Sums of squares for a spin-½ chain with YXY and XZ terms

Each site n ∈ ℤ has a spin ½, with Pauli matrices Xₙ, Yₙ, Zₙ, and

H = Σₙ [−YₙXₙ₊₁Yₙ₊₂ + 0.5 XₙZₙ₊₁].

Bound the ground-state energy per site, e, by writing H as a constant plus squares.

Bounds are rounded outwards (lower ones down, upper ones up). Gaps come from the printed numbers, unless stated otherwise.

Term by term, e ≥ −1.5. Anticommuting terms do better, with a term shared among its translates where that helps: (−Y₁X₂Y₃ + 0.25X₂Z₃ + 0.25X₃Z₄)² = 1.125, so e ≥ −√1.125 ≥ −1.061.

A square A†A has a nonnegative mean, and a Pauli string's lies in [−1, 1]. Write ≃ for equality once summed over translates.
A = 4 + X₂Z₃ + X₃Z₄ − 4Y₁X₂Y₃ has A†A = 34 + 8X₂Z₃ + 8X₃Z₄ − 32Y₁X₂Y₃ ≃ 34 + 16X₁Z₂ − 32Y₁X₂Y₃.
The summand of H is then ≃ 0.03125 A†A − 1.0625, so e ≥ −1.0625. That does no better than the anticommuting sets.

Matrix-product states of bond dimension χ give e ≤ −0.574 (χ = 2), −0.99999 (χ = 4), −1.0411 (χ = 8) and −1.0413 (χ = 16 to 32). The best product state found has −0.5313, which puts the correlation energy at about 0.5100. Gaps to −1.0413 below are fractions of that.

A semidefinite program finds the best squares built from all strings, of limited length, in a window of sites, with leftover terms of H bounded by their size:

most factors | most sites spanned | window | strings | e ≥ | gap | time
1 | 1 | 4 | 13 | −1.5 | 90% | 0.02 s
1 | 1 | 12 | 37 | −1.5 | 90% | 0.03 s
2 | 2 | 4 | 40 | −1.061 | 3.9% | 0.04 s
2 | 2 | 10 | 112 | −1.061 | 3.9% | 0.4 s
2 | 3 | 6 | 100 | −1.054 | 2.5% | 0.3 s
3 | 3 | 4 | 112 | −1.061 | 3.9% | 0.2 s
3 | 3 | 6 | 208 | −1.0438 | 0.49% | 3 s
2 | 3 | 10 | 184 | −1.054 | 2.5% | 2 s

So −1.0438 ≤ e ≤ −1.0413. The lower bound comes from the row (3, 3, 6), by a separate certificate that is not printed. The row (2, 3, 6) falls from −1.054 to −1.061 when the squares may not use ZₙYₙ₊₁ anywhere, −1.059 without Zₙ, −1.059 without YₙZₙ₊₂, −1.058 without YₙYₙ₊₁, −1.058 without ZₙYₙ₊₂, −1.057 without YₙXₙ₊₁ and −1.056 without XₙXₙ₊₁. Dropping ZₙXₙ₊₁ alone widens its unrounded gap by under 2%. Other strings, which it uses no more than these, were not tested.

uncertified mean | best row's optimum | trial state
YₙXₙ₊₁Yₙ₊₂ | 0.954 | 0.959
XₙZₙ₊₁ | −0.180 | −0.164